Cutting planes from counting electrons and coupling spins: 7 electrons in 5 orbitals of CCl at 1.59 Å

CCl, with its nuclei 1.59 Å apart along z. We keep 7 electrons in 5 localized ROHF/cc-pVDZ orbitals of the doublet, and freeze the other 16. Filled in the mean field: 1 = px(Cl), 2 = py(Cl), 3 = s(C). Half filled: 4 = px(C). Empty: 5 = py(C).

H = Σ h_pq E_pq + ½ Σ (pq|rs)(E_pq E_rs − δ_qr E_ps), where E_pq = a_p†a_q + b_p†b_q, and a and b annihilate up and down electrons. Our bounds are for this finite model, defined by these rounded integrals, with h_pq = h_qp, (pq|rs) = (qp|rs) = (rs|pq) and all others zero. All energies are in millihartree.
h11 = −2784, h22 = −2792, h33 = −2787, h44 = −2597, h55 = −2630, h14 = −95, h25 = −59
(11|11) = 509, (11|22) = 450, (11|33) = 273, (11|44) = 333, (11|55) = 324, (22|22) = 496, (22|33) = 282, (22|44) = 326, (22|55) = 348, (33|33) = 621, (33|44) = 521, (33|55) = 539, (44|44) = 534, (44|55) = 497, (55|55) = 567
(12|12) = 26, (13|13) = 6, (14|14) = 46, (15|15) = 5, (23|23) = 8, (24|24) = 5, (25|25) = 56, (34|34) = 93, (35|35) = 97, (45|45) = 26
(11|14) = −50, (11|25) = −50, (22|14) = −33, (22|25) = −57, (33|14) = 79, (33|25) = 87, (44|14) = 70, (44|25) = 63, (55|14) = 61, (55|25) = 78
(12|15) = −7, (12|24) = −5, (12|45) = 8, (13|34) = 21, (14|25) = 40, (15|24) = 5, (15|45) = 5, (23|35) = 26, (24|45) = 7

How far can a lower bound on the energy E of the lowest doublet be raised by linear inequalities that can be derived by hand, with no new matrix conditions? The variational 2-RDM (two-electron reduced density matrix) lower bound, or bootstrap, is a semidefinite program. Its unknowns are the one- and two-body moments (expectation values), and it minimizes ⟨H⟩ under conditions that the true state meets. The moments that it finds, the minimizer, need not be those of any state. They can be taken real, and averaged over spin rotations and the changes of orbitals' signs that leave H unchanged. For an open shell, averaging over rotations makes the program smaller but the bound weaker. We start with the sum rules ⟨N⟩ = 7, ⟨E_pq N⟩ = 7⟨E_pq⟩ and ⟨S²⟩ = ¾, and with ⟨O†O⟩ ≥ 0 for every O that removes two electrons (the P condition), adds two (Q) or moves one (G). At each step we try several further conditions, and keep the cheapest that gains at least two thirds as much as the best.

For orbital 1, say, n1 = E11, m1 = 2 − n1, q1 = n1 − 1, S1 is its spin, and z1, s1 and d1 project on zero, single and double occupation. A configuration lists the number of electrons in each orbital. The upper bound comes from a truncated configuration-interaction (CI) trial state, here CI in the configurations 22210, 22012, 11221, 20212, 21211, 12220, 10222 and 12202, at −11560.895. Its main configurations, with their weights rounded down, are 22210 97.3%, 22012 1.9%, 11221 0.27%, 20212 0.27%, 21211 0.14%. We build several such states with the help of full CI, which is affordable here, and pick one with a small error. Full CI also guides the search, by showing how much is left to gain. Numbers are computed in floating point unless they are called proved. Proved bounds are rounded outwards. Unproved energies and gains can be off by 1 in their last digit, as we round them so that they add up. Working uses the printed numbers, an expectation value given without working uses the unrounded moments, and a 0 may be a small number rounded.

Step 1. P, Q and G give −11562.861, which leaves a gap of 1.966. We show a few of the moments, rounded, in units of 10⁻⁵. We mostly pick ones that differ a lot from the trial state's, or that a test below depends on.
moment | meaning | trial state | minimizer
z3 | s(C) empty | 1962 | 2323
S1·S5 | spin correlation of px(Cl) and py(C) | 33 | 53
S2·S3 | spin correlation of py(Cl) and s(C) | 0 | −68
S3·S4 | spin correlation of s(C) and px(C) | 0 | 1132
S4·S5 | spin correlation of px(C) and py(C) | 19 | −958
E52 | an electron from py(Cl) to py(C) | 3028 | 3271
E53² | a pair from s(C) to py(C) | −27633 | −29938
Against the trial state, the minimizer changes the terms of H that move no electrons by +1.73. Among the others, it saves most on moving a pair from s(C) to py(C) (−2.24), then an electron from py(Cl) to py(C) (−0.71).

To find the numbered tests, we scan thousands of simple inequalities at the minimizer, and pick a few that it breaks, favouring short ones with a large estimated gain.

(1) The spin of px(C) can couple to s(C) only while that holds one electron, and S3·S4 is −¾ in a singlet and ¼ in a triplet. So S3·S4 ≤ ¼ s3.
⟨¼ s3 − S3·S4⟩ = ¼(43) − 1132 ≈ −1121, which is impossible. The trial state gives 0.

(2) Let T = S1 + S3, the spin of px(Cl) and s(C), and R = S − T. They must couple to spin ½, so T·S = ½(S² + T² − R²) is 0 if T² = 0, and otherwise has these ranges: T² = ¾, −¼ to ¾; T² = 2, −½ to 1. So T² − T·S ≥ 0.
⟨T·R⟩ = ⟨S1·S2 + S1·S4 + S1·S5 + S2·S3 + S3·S4 + S3·S5⟩ = −92 + (−23) + 53 + (−68) + 1132 + (−27) = 975
With T·S = T² + T·R, ⟨T² − T·S⟩ = ⟨−T·R⟩ = −975, which is impossible. The trial state gives 6.6.

(3) The spin of s(C) can't pair fully with py(Cl) and py(C) at once. They have spin j ≤ 1, and its product with a spin ½ is at least −(j + 1)/2. So S3·(S2 + S5) ≥ −s3.
⟨s3 + S2·S3 + S3·S5⟩ = 43 + (−68) + (−27) = −52, which is impossible. The trial state gives 0.

A condition's cost is its number of Lagrange multipliers: one for an equation or inequality, and r(r + 1)/2 for each spin block with r rows, which makes 1000 for P, Q and G. Its gain is the rise in the bound when we add it and solve again.
condition | cost | gain
(1) alone | 1 | 1.235
(2) alone | 1 | 0.923
(3) alone | 1 | 0.022
(1), (2) and (3) | 3 | 1.249
(2) for every choice of orbitals | 10 | 0.924
(1) for every choice of orbitals | 20 | 1.251
(3) for every choice of orbitals | 30 | 0.027
We keep (1) alone, and the gap falls to 0.731.

Step 2. The unit is now 10⁻⁴.
moment | meaning | trial state | minimizer
S2·S3 | spin correlation of py(Cl) and s(C) | 0 | −4
S2·S4 | spin correlation of py(Cl) and px(C) | −10 | −44
S4·S5 | spin correlation of px(C) and py(C) | 2 | 40
E52 | an electron from py(Cl) to py(C) | 303 | 353
E54² | a pair from px(C) to py(C) | −2 | −61

(4) An orbital that is empty or doubly occupied acts as a spin ½ (Anderson's pseudospin), which adding a pair flips. W = ¼[(n4 − 1)(n5 − 1) − (E45² + E54²)] is a product of the pseudospins of px(C) and py(C). It is ¼ or −¾ if neither is singly occupied, and otherwise 0. So W ≤ ¼(1 − s4).
⟨¼(1 − s4) − W⟩ = ⟨¼ + ¼ q4 − ¼ s4 − ¼ q4n5 + ½ E54²⟩ = 2500 + ¼(21) − ¼(9959) − ¼(10) + ½(−61) = −17.5, which is impossible. The trial state gives 7. Mixing in 17.5/24.5 ≈ 71% of the trial state would repair it, so alone it can close at most that much of the gap.

(5) An odd number of electrons in py(Cl) leaves a net spin. With Y = m2 − 1 and T = S2 + 2 S3, Y + 2Tz is odd, so its square is at least 1, and averaging over rotations gives 3Y² + 4T² ≥ 3.
⟨Y²⟩ = ⟨1 − m2 + 2 z2⟩ = 10000 − 117 + 2(30) = 9943
⟨T²⟩ = ⟨¾ s2 + 3 s3 + 4 S2·S3⟩ = ¾(56) + 3(1) + 4(−4) = 29
⟨3Y² + 4T² − 3⟩ = 3(9943) + 4(29) − 30000 = −55, which is impossible. The trial state gives 0.

(6) While py(Cl) holds one electron, the other orbitals have spin 0 or 1, to make ½ in all. Then S2·S = ½(S² + S2² − (S − S2)²) is ¾ or −¼. So S2·S ≥ −¼ s2.
⟨S2·S⟩ = ⟨¾ s2 + S1·S2 + S2·S3 + S2·S4 + S2·S5⟩ = ¾(56) + (−10) + (−4) + (−44) + (−14) = −30
⟨¼ s2 + S2·S⟩ = ¼(56) + (−30) = −16, which is impossible. The trial state gives 5.2. So alone it can close at most 16/21.2 ≈ 75% of the gap.

condition | cost | gain
(4) alone | 1 | 0.034
(5) alone | 1 | 0.017
(6) alone | 1 | 0.046
(2) alone | 1 | 0.000
(6) for every choice of orbitals | 5 | 0.047
(2) for every choice of orbitals | 10 | 0.011
(4) for every choice of orbitals | 20 | 0.034
(5) for every choice of orbitals | 20 | 0.018
The last addition has cut the gain of (2) from 0.923 to 0.000. We keep (6) alone, and the gap falls to 0.685.

Step 3. The unit is now 10⁻⁵.
moment | meaning | trial state | minimizer
q4 | excess electrons in px(C) | 299 | 37
z3 | s(C) empty | 1962 | 1970
S2·S4 | spin correlation of py(Cl) and px(C) | −103 | −269
S3·S5 | spin correlation of s(C) and py(C) | 0 | 5
E52 | an electron from py(Cl) to py(C) | 3028 | 2990

(7) X = m1 − q4, or 3 less the electrons in px(Cl) and px(C), takes integer values, so X² ≥ X.
⟨X⟩ = ⟨m1 − q4⟩ = 375 − 37 = 338
⟨X²⟩ = ⟨1 + m1 + 2 z1 − s4 − 2 m1q4⟩ = 100000 + 375 + 2(6) − 99608 − 2(330) = 119
⟨½X(X − 1)⟩ = ½(119) − ½(338) = −109.5, which is impossible. The trial state gives 4.4.

(8) The spin of py(C) can couple to s(C) only while that holds one electron. So S3·S5 ≤ ¼ s3.
⟨¼ s3 − S3·S5⟩ = ¼(2) − 5 = −4.5, which is impossible. The trial state gives 0.

(9) W = S2·S3 − 3 S3·S5 vanishes unless s(C) has an unpaired electron. If only orbital 2 has one too, W ≥ −¾, and if only 5 has, W ≥ −¾. If both have, W is −½ in the quartet and ½ ± ½√13 in the doublets. So, rounding down, W ≥ −(11/8) s3.
⟨(11/8) s3 + S2·S3 − 3 S3·S5⟩ = (11/8)(2) + (−12) − 3(5) = −24.25, which is impossible. The trial state gives 0.

A triangle inequality says that the probabilities of an occupation pattern on three spin orbitals and of its opposite have a nonnegative sum.
condition | cost | gain
(7) alone | 1 | 0.009
(8) alone | 1 | 0.005
(9) alone | 1 | 0.005
(4) alone | 1 | 0.017
(7) for every choice of orbitals | 10 | 0.009
(8) for every choice of orbitals | 20 | 0.005
(4) for every choice of orbitals | 20 | 0.017
(9) for every choice of orbitals | 60 | 0.006
all triangle inequalities | 240 | 0.004
We keep (4) alone, and the gap falls to 0.668.

Step 4.
moment | meaning | trial state | minimizer
n5 | electrons in py(C) | 4923 | 5877
q4 | excess electrons in px(C) | 299 | −442
z3 | s(C) empty | 1962 | 1972
S3·S5 | spin correlation of s(C) and py(C) | 0 | 13
E52 | an electron from py(Cl) to py(C) | 3028 | 3032
Against the trial state, the minimizer changes the terms of H that move no electrons by +0.96. Among the others, it saves most on moving an electron from py(Cl) to py(C) (−0.67), then two electrons from px(Cl) and py(Cl) to px(C) and py(C) (−0.44), then an electron from px(Cl) to px(C) (−0.37).

(10) The spin of s(C) can't pair fully with px(Cl) and py(Cl) at once. They have spin j ≤ 1. So S3·(S1 + S2) ≥ −s3.
⟨s3 + S1·S3 + S2·S3⟩ = 3 + (−3) + (−21) = −21, which is impossible. The trial state gives 0.

(11) An odd number of electrons in py(C) leaves a net spin. With Y = n5 − 1 and T = 2 S3 − S5, Y + 2Tz is odd, so 3Y² + 4T² ≥ 3.
⟨Y²⟩ = ⟨1 − n5 + 2 d5⟩ = 100000 − 5877 + 2(2258) = 98639
⟨T²⟩ = ⟨3 s3 + ¾ s5 − 4 S3·S5⟩ = 3(3) + ¾(1362) − 4(13) = 978.5
⟨3Y² + 4T² − 3⟩ = 3(98639) + 4(978.5) − 300000 = −169, which is impossible. The trial state gives 0.

(12) W = S1·S3 − 3 S3·S5 vanishes unless s(C) has an unpaired electron. If only orbital 1 has one too, W ≥ −¾, and if only 5 has, W ≥ −¾. If both have, W is −½ in the quartet and ½ ± ½√13 in the doublets. So, rounding down, W ≥ −(11/8) s3.
⟨(11/8) s3 + S1·S3 − 3 S3·S5⟩ = (11/8)(3) + (−3) − 3(13) ≈ −38, which is impossible. The trial state gives 0.

condition | cost | gain
(10) alone | 1 | 0.006
(11) alone | 1 | 0.010
(12) alone | 1 | 0.012
(7) alone | 1 | 0.010
(10), (11) and (12) | 3 | 0.014
(7) for every choice of orbitals | 10 | 0.010
(11) for every choice of orbitals | 20 | 0.010
(10) for every choice of orbitals | 30 | 0.006
(12) for every choice of orbitals | 60 | 0.014
We keep (12) alone, and the gap falls to 0.656.

In one more step we solve with 7 conditions, but the one that we would keep narrows the gap by under 1%. We stop without it.

Erdahl's T1 condition is ⟨O†O + OO†⟩ ≥ 0 for any sum O of products of three annihilators. The three-body terms cancel. T2 is like T1, but for products of a creator followed by two annihilators. T2′ extends T2 by letting each of its two squares add its own single annihilators, on any of the same orbitals, to O.
These four additions cost 4, and close 67% of the gap. Leaving out each addition in turn would lose 1.287, 0.036, 0.024 and 0.012. For comparison, P, Q and G would leave 0.912 with all of T1 at a cost of 875, or 0.064 with all of T2′ at a cost of 10455. On top of all of T2′, our inequalities would add next to nothing.

For the member of the multiplet with Sz = S, which S₊ annihilates, instead of the average over rotations, P, Q and G alone would cost 2795 and leave an energy gap of 0.074.

For the conditions that we kept, the Lagrange multipliers write H as a constant plus terms with nonnegative expectation values (a sum-of-squares certificate, too long to print). Rounding them and the trial state, checking in exact arithmetic and rounding the result outwards proves −11561.552 ≤ E ≤ −11560.895.
Evaluating the certificate in the trial state shows where the remaining gap is, rounded so as to add up: 0.323 in Q, 0.291 in G, 0.026 in (6) and 0.016 in (4). The other conditions have under 0.001 each. Full CI gives −11560.937, so 0.042 of the gap is the trial state's own error.